Driven Jaynes–Cummings model with a Stark term and a Kerr term: bounds on ⟨a†a⟩

A doublet (σz = ±1, σ₊ = σ₋† = |↑⟩⟨↓|) couples to an untruncated oscillator a. In units of a's quantum,
H = a†a + 0.5σz + 0.5σz a†a + 0.2a†²a² + 0.8(aσ₊ + a†σ₋) + 0.5(σ₊ + σ₋).
Enclose ⟨a†a⟩ in the lowest of the states that H connects to |0,↓⟩ (no quanta).

Bounds are rounded outwards (lower ones down, upper ones up), and pivots are rounded down. Widths come from the printed numbers.

aσ₊ annihilates |0,↓⟩, and σ₊ and a†σ₋ alternately generate |0,↓⟩, |0,↑⟩, |1,↓⟩, |1,↑⟩, |2,↓⟩, …. In this chain d(n) = ⟨n|H|n⟩ and β(n) = ⟨n−1|H|n⟩², counting sites from 0.
|j,↓⟩: d(2j) = j − 0.5 − 0.5j + 0.2j(j−1) = 0.2j² + 0.3j − 0.5, β(2j) = 0.64j.
|j,↑⟩: d(2j+1) = j + 0.5 + 0.5j + 0.2j(j−1) = 0.2j² + 1.3j + 0.5, β(2j+1) = 0.25.
Thus d = −0.5, 0.5, 0, 2, 0.9, 3.9, 2.2, 6.2, … and β = 0, 0.25, 0.64, 0.25, 1.28, 0.25, 1.92, 0.25, ….

The lowest state is a trial state for H + εa†a, whose lowest level therefore obeys E(ε) ≤ E(0) + ε⟨a†a⟩. So E(0) is needed from above, and E(±ε) from below. The state ψ = (100, −82, 83, −19, 12, −1) has Σψ² = 24119 and Σdψ² = −5000 + 3362 + 722 + 129.6 + 3.9 = −782.5, and the links subtract 2(8200√0.25 + 6806√0.64 + 1577√0.25 + 228√1.28 + 12√0.25) ≥ 21194.5, so ⟨H⟩ ≤ (−782.5 − 21194.5)/24119 ≤ −0.9111. Its own value of a†a, (6889 + 361 + 288 + 2)/24119 ≈ 0.313, is no bound.

For ε = 0.05, d(2j) = 0.2j² + 0.35j − 0.5 and d(2j+1) = 0.2j² + 1.35j + 0.5. For any weight q > 0, a link can lower the energy by at most qψ(n)² + (β/q)ψ(n−1)², by a completed square. So H ≥ diag R, with R(n) = d(n) − q(n) − β(n+1)/q(n+1) and q(0) = 0. The weights q(2j) = 0.8j and q(2j+1) = 2 give
R(2j) = 0.2j² + 0.35j − 0.5 − 0.8j − 0.125 = 0.2j² − 0.45j − 0.625,
R(2j+1) = 0.2j² + 1.35j + 0.5 − 2 − 0.8 = 0.2j² + 1.35j − 2.3.
Beyond site 5, R(n) ≥ R(6) = −0.175 ≥ x = −0.8967, so there the pivots of H − x, eliminated inwards by p(n) = d(n) − x − β(n+1)/p(n+1), are at least q(n). From q(6) = 2.4, rounding down:
p(5): 4.8967 − 1.92/2.4 → 4.0967
p(4): 1.8967 − 0.25/4.0967 → 1.8356
p(3): 2.9467 − 1.28/1.8356 → 2.2493
p(2): 0.9467 − 0.25/2.2493 → 0.8355
p(1): 1.3967 − 0.64/0.8355 → 0.6306
p(0): 0.3967 − 0.25/0.6306 → 0.0002
All are positive, so E(0.05) ≥ −0.8967.

For ε = −0.05, d(2j) = 0.2j² + 0.25j − 0.5 and d(2j+1) = 0.2j² + 1.25j + 0.5. The same q gives R(2j) = 0.2j² − 0.55j − 0.625 and R(2j+1) = 0.2j² + 1.25j − 2.3. Beyond site 5, R(n) ≥ R(6) = −0.475 ≥ x = −0.9278, and from q(6) = 2.4:
p(5): 4.7278 − 1.92/2.4 → 3.9278
p(4): 1.7278 − 0.25/3.9278 → 1.6641
p(3): 2.8778 − 1.28/1.6641 → 2.1086
p(2): 0.8778 − 0.25/2.1086 → 0.7592
p(1): 1.4278 − 0.64/0.7592 → 0.5848
p(0): 0.4278 − 0.25/0.5848 → 0.0003
So E(−0.05) ≥ −0.9278.

Hence ⟨a†a⟩ ≥ (−0.8967 + 0.9111)/0.05 = 0.288 and ⟨a†a⟩ ≤ (−0.9111 + 0.9278)/0.05 = 0.334. With more digits in the energies, and ⟨a†a⟩ ≈ 0.311 as the scale:
last site kept | ε | lower | upper | width/⟨a†a⟩
2 | ±0.1 | −0.06 | 1.44 | 4.8
2 | ±0.01 | −3.00 | 3.59 | 21
2 | ±0.001 | −32.6 | 33.2 | 212
5 | ±0.1 | 0.279 | 0.347 | 0.22
5 | ±0.01 | 0.301 | 0.321 | 0.064
5 | ±0.001 | 0.24 | 0.38 | 0.45
9 | ±0.1 | 0.279 | 0.346 | 0.22
9 | ±0.01 | 0.3073 | 0.3140 | 0.022
9 | ±0.001 | 0.31033 | 0.31100 | 0.0022

The curvature −E″(0) ≈ 0.66 adds about 0.66|ε| to the width at small ε, while errors in the energies are divided by |ε|. From the row with last site 9 and ε = ±0.001, 0.31033 ≤ ⟨a†a⟩ ≤ 0.31100.